Weighted clusters for the SU(3) Heisenberg model on the rectangular lattice, J = (1, 0.3)

SU(3) spins, each with three colours, sit on the infinite rectangular lattice (a square lattice of coupled chains). Its 2D cell has one site (A), and A(1,0) is A shifted by (1,0) cells. Each cell's two bonds form two symmetry classes:
class 1, J₁ = 1: A–A(1,0) (making chains)
class 2, J₂ = 0.3: A–A(0,1) (making chains)
H = Σ J Pᵢⱼ counts each bond once. Pᵢⱼ swaps two sites' colours. Bound the ground-state energy per site, e.

Bounds are rounded outwards (lower ones down, upper ones up). Unless stated otherwise, gaps and percentages come from the printed numbers.

Let p₁, p₂ be the means of ⟨P⟩ over each class. Then e = p₁ + 0.3 p₂. The contents of Young diagrams with at most three rows show p₁ ≥ −1 on a bond and 2p₁ + p₂ ≥ −2 on a three-arm star (A, A(1,0), A(−1,0), A(0,1)). Multiplying by 0.4 and 0.3 and summing gives e ≥ −1.0000.

Any state bounds e from above. These repeat a unit along the given cell vectors, perhaps with commuting or disjoint gates on top, so that interval arithmetic can evaluate them on the infinite lattice.
optimized unit | repeated by | e ≤
two unentangled spins | (1,1) (1,−1) | 10⁻⁶
two 9-site clusters | (4,−2) (1,4) | −0.5520
two 9-site clusters joined by two 3-site gates | (4,−2) (1,4) | −0.5886

For Anderson's cluster bound, spread one cell's total couplings, 1 for p₁ and 0.3 for p₂, over the matching terms in a cluster, to make an operator W. Averaged over its symmetry copies, ⟨W⟩ = e in the ground state, so e ≥ λ for its lowest eigenvalue λ. The weights can be tuned, and other terms added with weights that cancel over equivalent places, since neither changes that average. These are five of 31 clusters tried with tuned weights, each the best trade-off of bound and simplicity in its size range, except III, picked as a weaker contrast:
I, A with its four neighbours: A, A(0,1), A(0,−1), A(1,0), A(−1,0)
II, A with its four neighbours and two further sites: A, A(0,1), A(0,−1), A(1,0), A(−1,0), A(2,0), A(−2,0)
III, a square with four of its eight neighbours: A, A(1,0), A(1,1), A(0,1), A(0,−1), A(1,−1), A(0,2), A(1,2)
IV, A with its four neighbours and four further sites: A, A(0,1), A(0,−1), A(1,0), A(−1,0), A(2,0), A(−2,0), A(3,0), A(−3,0)
V, A with its four neighbours and six further sites: A, A(0,1), A(0,−1), A(1,0), A(−1,0), A(2,0), A(−2,0), A(1,1), A(1,−1), A(−1,1), A(−1,−1)

The table has certified lower bounds on e, with the number of free weights in brackets. The gap is from a row's best bound to the best trial state's energy, relative to 1.0219, that state's depth below the infinite-temperature energy 13/30.
cluster | sites | bonds by class | equal weights | tuned weights | added pair terms | added three-site terms | gap | seconds
I | 5 | 2+2 | −0.9337 | none free | none free | none free | 34% | <0.1
II | 7 | 4+2 | −0.8227 | −0.7545 (1) | −0.7484 (2) | −0.7430 (4) | 15% | 0.3
III | 8 | 4+6 | −0.9877 | −0.9869 (2) | −0.9868 (3) | −0.9868 (7) | 39% | 0.6
IV | 9 | 6+2 | −0.9365 | −0.7471 (2) | −0.7372 (6) | −0.7270 (16) | 14% | 2
V | 11 | 8+6 | −0.8302 | −0.7215 (3) | −0.7057 (9) | not run | 11% | 10
On V, tuned weights close 45% of the gap from −0.8302 and added pair terms 6.5%. The 7 sites of II beat the 8 of III by 0.2438.

Number the sites of V from 1 to 11. Each row's terms share its weight evenly.
for | terms | equal weight | mean in a ground state of that W | tuned weight
p₁ | 1–4, 1–5 | 0.25 | −0.626 | 0.66
p₁ | 2–8, 2–10, 3–9, 3–11 | 0.5 | −0.968 | 0.07
p₁ | 4–6, 5–7 | 0.25 | −0.896 | 0.27
p₂ | 1–2, 1–3 | 0.1 | 0.152 | 0.15
p₂ | 4–8, 4–9, 5–10, 5–11 | 0.2 | 0.097 | 0.15
Equal weights let p₁ be −0.968 on 2–8 but −0.626 on the equivalent 1–4. Tuning gives these two terms the weights 0.018 and 0.33, and both means become −0.740 in a mixture of the tuned W's lowest states. For the Young diagrams [4,4,3], [5,4,2], [5,3,3], [6,3,2], [6,4,1], W's lowest levels are −0.7218, −0.7088, −0.7077, −0.6851, −0.6793, and no other sector goes below the least of them. With these rounded weights, interval Cholesky factorization proves W ≥ −0.7219, so e ≥ −0.7219. The table's −0.7215 comes from a separate certificate, with the weights tuned to seven decimals.

That optimum still tells apart operators that the lattice makes equivalent. Added terms equalize the sets (a) and (b) in turn, each the best of up to four tried, using four of the six further free weights.
set | added terms | mean just before its turn | weight
(a) | P on 1–8, 1–9, 1–10, 1–11 | 0.508 | 0.023
(a) | P on 2–4, 2–5, 3–4, 3–5 | 0.420 | 0.018
(a) | P on 6–8, 6–9, 7–10, 7–11 | 0.018 | −0.041
(b) | P on 1–6, 1–7 | −0.054 | 0.017
(b) | P on 4–5 | −0.051 | 0.009
(b) | P on 8–10, 9–11 | −0.692 | −0.026
The five earlier weights are now 0.601, 0.106, 0.293, 0.156, 0.144. With this rounding, W ≥ −0.7060, so e ≥ −0.7060, a gain of 0.0159. With unrounded weights, the two steps bring 78% and 22% of the gain. The table's −0.7057 comes from a separate certificate, with all nine free weights tuned to seven decimals.

The best lower bound is the table's entry for V with added pair terms, whose certificate isn't printed. So −0.7057 ≤ e ≤ −0.5886, which is 0.5886 to 0.7057 below the unentangled state's 0. Diagonalizing 10 sites with periods (3,−1) (1,3) gives an uncertified −0.5500, which the upper bound rules out for the infinite lattice.
uncertified mean | optimum of cluster V | best trial state | difference × coefficient in e
p₁ | −0.7369 | −0.6776 | 0.0593
p₂ | 0.1044 | 0.2966 | 0.0577
The last column adds up to 0.1170, which differs from cluster V's gap of 0.1171 owing to rounding.

Retuning cluster IV, without added terms, at other values of J₂ gives these bounds, beside its uncertified means:
J₂ | e ≥ | p₁ | p₂
−0.3 | −0.9310 | −0.70 | 0.76
−0.1 | −0.7919 | −0.73 | 0.60
0.1 | −0.7301 | −0.74 | 0.05
0.5 | −0.7980 | −0.64 | −0.31
0.7 | −0.8688 | −0.59 | −0.39
1.1 | −1.0765 | −0.22 | −0.78
Used as a trial state at another J₂, the original ground state has energy e + (p₂)(J₂ − 0.3), which can't be below that row's bound. Since e ≤ −0.5886, J₂ = 1.1 gives p₂ ≥ (−1.0765 + 0.5886)/0.8 ≥ −0.610 and J₂ = −0.1 gives p₂ ≤ (−0.7919 + 0.5886)/(−0.4) ≤ 0.509.